Hydrogen in a hard sphere with an electric field and a magnetic field

In atomic units and without spin, H = ½(p + A)² − 1/r + 0.09z, with A = 0.25(−y, x, 0), in the continuum ball r < 4, with ψ = 0 at its wall. Enclose E, the lowest level with L_z = −1. Levels are counted within that sector.

Bounds are rounded outwards (lower ones and floors down, upper ones up). Gaps come from the printed numbers.

Split off U = 0.09z + 0.03125(x² + y²), which is at least −0.36 in the ball. The rest, including 0.25L_z, separates, and local energies bound its first levels:
level | orbital | at least | with U = −0.36
1 | 2p | −0.1065 | −0.4665
2 | 3d | 0.3713 | 0.0113
3 | 4f | 0.8930 | 0.5330

Try f = r(4 − r)Y(1, −1), where Y(ℓ, m) are normalized spherical harmonics with Condon–Shortley signs.
  zY(1, −1) = r[(√5/5)Y(2, −1)], and ⟨r⟩ = 5/2.
  (x² + y²)Y(1, −1) = r²[(4/5)Y(1, −1) − (2√14/35)Y(3, −1)], and ⟨r²⟩ = 20/3.
With ⟨½p²⟩ = 21/32 and ⟨1/r⟩ = 7/16, E ≤ 0.65625 − 0.4375 − 0.25 + 1/6 ≤ 0.1355, and the variance is 0.2424. Temple's bound E ≥ ⟨H⟩ − variance/(ρ − ⟨H⟩) needs a floor ρ under level 2 but above ⟨H⟩, and 0.0113 is too low.

To raise it, replace U by sU − 0.36(1 − s), so that every level rises with s. A floor ρ for one level then stays valid at larger s. There, each negative root of (H − ρ)v = μ(H − ρ)²v in a basis gives a floor ρ + 1/μ for one of the levels below (Lehmann). With 105 polynomials, and each s chosen beforehand from their Ritz values:
s | floor used | new floors, from level 1 | seconds, given the matrices
1 | 0.5330 for level 3 | −0.0009, 0.4756 | 0.004
With ρ = 0.4756 as the floor for level 2, the single function f gives E ≥ 0.13542 − 0.2424/0.3402 ≥ −0.58. Two orthogonal functions, each normalized, do better:
function | row of H | row of H² | coefficient
r(4 − r)Y(1, −1) | 0.1354, 0.3921 | 0.26071, 1.02725 | 30
r(4 − r)(r − 5/2)Y(1, −1) | 0.3921, 1.3894 | 1.02725, 4.47999 | −7
That mixture has ⟨H⟩ ≈ 25.2586/949 ≈ 0.0266, ⟨H²⟩ ≈ 22.71351/949 ≈ 0.02393 and variance 0.0232, so −0.026 ≤ E ≤ 0.027.

Lehmann's lower bound is Temple's for the best mixture. Here it and Ritz's upper bound use polynomials in r, x, y and z that vanish at the wall, and Δ ≈ 0.477 is the distance to level 2.
degree | functions | Lehmann from 0.0113 | Lehmann from 0.4756 | Ritz | gap/Δ | seconds, given the matrices
2 | 1 | no bound | −0.58 | 0.14 | 1.5 | 0.003
3 | 3 | −143 | −0.024 | 0.012 | 0.075 | 0.002
4 | 6 | −0.29 | −0.0022 | 0.0003 | 0.0052 | 0.002
5 | 10 | −0.034 | −0.00119 | −0.00079 | 8.4e-4 | 0.002
6 | 15 | −0.0038 | −0.0008819 | −0.0008723 | 2.0e-5 | 0.003
8 | 28 | −0.000888 | −0.00087758 | −0.00087739 | 4.0e-7 | 0.003

The best function has ⟨z⟩ ≈ −0.402 (f has 0) and ⟨x² + y²⟩ ≈ 3.76 (f has 5.33), and its largest weights are 0.9594 on Y(1, −1), 0.0370 on Y(2, −1), 0.0034 on Y(3, −1), 1.1e-4 on Y(4, −1) and 4.6e-6 on Y(5, −1) (uncertified).

Scaling the applied fields:
factor | steps in s | level 2's floor before | after | lower | upper
0.1 | 0 | 0.5603 | 0.5603 | 0.119647 | 0.119648
0.3 | 1 | 0.4383 | 0.5561 | 0.078563 | 0.078564
0.7 | 1 | 0.1943 | 0.4985 | 0.021856 | 0.021857
1 | 1 | 0.0113 | 0.4756 | −0.000878 | −0.000877
1.3 | 3 | −0.1717 | 0.4675 | −0.009887 | −0.009885